Exactly solvable pieces for the SU(3) Heisenberg model on the frustrated bilayer square lattice, J = (1/3, 1, 1)

SU(3) spins, each with three colours, sit on the infinite frustrated bilayer square lattice. Its 2D cell has two sites (A1, A2), and A1(1,0) is A1 shifted by (1,0) cells. Each cell's nine bonds form three symmetry classes:
class 1, J₁ = 1/3: A1–A1(1,0), A1–A1(0,1), A2–A2(1,0), A2–A2(0,1) (in a layer, making separate nets)
class 2, J₂ = 1: A1–A2 (rungs, making dimers)
class 3, J₃ = 1: A1–A2(1,0), A1–A2(−1,0), A1–A2(0,1), A1–A2(0,−1) (diagonals between the layers, making separate nets)
H = Σ J Pᵢⱼ counts each bond once, and Pᵢⱼ swaps two sites' colours. Bound the ground-state energy per site, e.

Decimal bounds are rounded outwards (lower ones down, upper ones up). Gaps and percentages come from the printed numbers.

Let pₖ be the mean of ⟨P⟩ over class k. The classes have 2, 1/2 and 2 bonds per site, so e = (2/3)p₁ + (1/2)p₂ + 2p₃. An operator inequality on a small piece, averaged over its symmetry copies, constrains p₁, p₂ and p₃ in any state. Minimizing e under such constraints gives a lower bound. A piece's sites are numbered as listed. The sum C of all swaps within a set equals Σ (column − row) over the boxes of its Young diagram, which has at most three rows, and subsets' diagrams combine by the Littlewood–Richardson rule. Diagrams are given by row lengths, in the order of the C terms.

Single bonds allow −1 ≤ p₁, p₂, p₃ ≤ 1, so e ≥ −19/6, with the optimum p = (−1, −1, −1).

Stars.
(a) On the five-arm star {A1, A2, A2(1,0), A2(−1,0), A2(0,1), A2(0,−1)}, P₁₂+P₁₃+P₁₄+P₁₅+P₁₆ = C(1…6) − C(2…6) has minimum −2, at [3,2,1] [3,2] (C = 0, 2) and [4,1,1] [4,1] (C = 3, 5), and next −1, for example at [2³] [2,2,1] (C = −3, −2). Its bonds 1–2 (class 2) and 1–3, 1–4, 1–5, 1–6 (class 3) give p₂ + 4p₃ ≥ −2, which the last optimum's −5 violates.
(b) On the nine-arm star {A1, A2, A1(1,0), A1(−1,0), A1(0,1), A1(0,−1), A2(1,0), A2(−1,0), A2(0,1), A2(0,−1)}, P₁₂+P₁₃+P₁₄+P₁₅+P₁₆+P₁₇+P₁₈+P₁₉+P₁,₁₀ = C(1…10) − C(2…10) has minimum −2, at [5,4,1] [5,4] (C = 10, 12), [6,3,1] [6,3] (C = 13, 15), [7,2,1] [7,2] (C = 18, 20) and others, and next −1. Its bonds 1–3, 1–4, 1–5, 1–6 (class 1), 1–2 (class 2) and 1–7, 1–8, 1–9, 1–10 (class 3) give 4p₁ + p₂ + 4p₃ ≥ −2, which the last optimum's −9 violates.
By (a) and (b), e = (1/3)(p₂ + 4p₃) + (1/6)(4p₁ + p₂ + 4p₃) ≥ −2/3 − 1/3 = −1, now at p = (0, 0, −1/2).

Simplices.
(c) On the tetrahedron {A1, A2, A1(1,0), A2(1,0)}, P₁₂+P₁₃+P₁₄+P₂₃+P₂₄+P₃₄ = C(1…4) has minimum −2, at [2,1,1], and next 0, at [2,2]. Its bonds 1–3, 2–4 (class 1), 1–2, 3–4 (class 2) and 1–4, 2–3 (class 3) give 2p₁ + 2p₂ + 2p₃ ≥ −2, which the last optimum's −1 satisfies.
They gain nothing, as p = (0, 0, −1/2) still satisfies the one inequality kept for these pieces.

Complete multipartite pieces.
(d) On the square {A1, A1(1,0), A2, A2(1,0)} (opposite corners first), P₁₃+P₁₄+P₂₃+P₂₄ = C(1…4) − C(3,4) − C(1,2) has minimum −2, at [2,1,1] [2] [1,1] (C = −2, 1, −1) and [2,2] [2] [2] (C = 0, 1, 1), up to swapping like groups of sites, and next 0, for example at [2,1,1] [1,1] [1,1] (C = −2, −1, −1). Its bonds 1–3, 2–4 (class 2) and 1–4, 2–3 (class 3) give 2p₂ + 2p₃ ≥ −2, which the last optimum's −1 satisfies.
They gain nothing, as p = (0, 0, −1/2) still satisfies all 10 inequalities kept for these pieces. The others aren't listed here.

Pieces with weighted inner bonds gain nothing, as p = (0, 0, −1/2) still satisfies all 87 inequalities kept for these pieces, which aren't listed here.

Trial states give upper bounds.
A group of n sites, antisymmetrized in n colours, has P = −1 inside. Between groups of n and m sites with s colours in common, ⟨P⟩ = s/(nm).
Colour {A1, A2} with 1,2 and {A1(0,1), A2(0,1)} with 1,3, and repeat by (1,1) and (1,−1). Then p₁ = 1/4, p₂ = −1 and p₃ = 1/4, so e ≤ 1/6 < 0.1667.
Colour {A1, A1(−1,0), A2(−1,0)} with 1,2,3 and {A2, A1(0,−1), A2(0,−1)} with 1,2,3, and repeat by (1,1) and (1,−2). Then p₁ = (2 × (−1) + 10 × 1/3)/12 = 1/9, p₂ = (2 × (−1) + 1/3)/3 = −5/9 and p₃ = (2 × (−1) + 10 × 1/3)/12 = 1/9, so e ≤ 1/54 < 0.0186.
Random colours have e = 19/18, and the second state gains 28/27 on that.

Each row keeps the pieces above it, except in the last column. Gaps run from the exact fractions above to the 1/54 of the second state, relative to that gain.
pieces added | inequalities kept for these pieces (the strongest for each left side) | e ≥ | gap | e ≥ from these and single bonds
single bonds | 6 | −3.1667 | 307% | −3.1667
stars | 19 | −1.0000 | 98% | −1.0000
simplices | 1 | −1.0000 | 98% | −2.1667
complete multipartite pieces | 10 | −1.0000 | 98% | −1.2500
pieces with weighted inner bonds | 87 | −1.0000 | 98% | −1.4744
The last column also rests on:
  4p₃ ≥ −2, from equal weights on the square {A1, A1(1,1), A2(1,0), A2(0,1)} (opposite corners first)
  8p₁ + 8p₃ ≥ −4, from equal weights on the complete bipartite graph of 4 + 4 sites {A1, A2, A1(1,1), A2(1,1), A1(1,0), A1(0,1), A2(1,0), A2(0,1)}
  3p₁ + p₂ + 6p₃ ≥ −4, from weights 2 (2–3, 2–4, 2–5) and 1 (1–2, 1–3, 1–4, 1–5) on the 5-site piece {A1, A2, A1(1,0), A1(−1,0), A1(0,1)}
  −4p₁ + p₂ + 4p₃ ≥ −5, from weights 1 (1–2, 1–3, 1–4, 1–5, 1–6) and −1 (2–3, 2–4, 2–5, 2–6) on the 6-site piece {A1, A2, A2(1,0), A2(−1,0), A2(0,1), A2(0,−1)}
  8p₁ + 4p₂ + 8p₃ ≥ −4, from weights 1 (1–2, 1–5, 1–6, 1–7, 1–8, 2–5, 2–6, 2–7, 2–8, 3–4, 3–5, 3–6, 3–7, 3–8, 4–5, 4–6, 4–7, 4–8, 5–6, 7–8) on the 8-site piece {A1, A2, A1(1,1), A2(1,1), A1(1,0), A2(1,0), A1(0,1), A2(0,1)}
  for simplices, e = (1/6)p₁ + (3/2)p₃ + (1/4)(2p₁ + 2p₂ + 2p₃) ≥ −1/6 − 3/2 − 1/2 = −13/6
  for complete multipartite pieces, e = (1/4)(2p₂ + 2p₃) + (5/24)(4p₃) + (1/12)(8p₁ + 8p₃) ≥ −1/2 − 5/12 − 1/3 = −5/4
  for pieces with weighted inner bonds, e = (8/39)(3p₁ + p₂ + 6p₃) + (7/78)(−4p₁ + p₂ + 4p₃) + (2/39)(8p₁ + 4p₂ + 8p₃) ≥ −32/39 − 35/78 − 8/39 = −115/78
Of the inequalities kept in all rows together, 108 aren't printed above, as no bound in the table needs them.

So −1.0000 ≤ e ≤ 0.0186. The second state leaves slack 17/9 in (a) and 7/3 in (b). Multiplied by 1/3 and 1/6, that is 62% and 38% of the gap of 55/54. With e ≤ 1/54, single bonds and the lettered inequalities force p₁ ≥ −0.764; −0.750 ≤ p₃ ≤ 0.431.

Varying J₁ alone also uses:
  4p₁ + p₂ ≥ −2, from equal weights on the five-arm star {A1, A2, A1(1,0), A1(−1,0), A1(0,1), A1(0,−1)}
  4p₁ + 4p₃ ≥ −2, from equal weights on the eight-arm star {A1, A1(1,0), A1(−1,0), A1(0,1), A1(0,−1), A2(1,0), A2(−1,0), A2(0,1), A2(0,−1)}
The bound is then a broken line:
J₁ | optimal p | e ≥
0 to 1 | (0, 0, −1/2) | −1
1 to 2 | (−1/2, 0, 0) | −J₁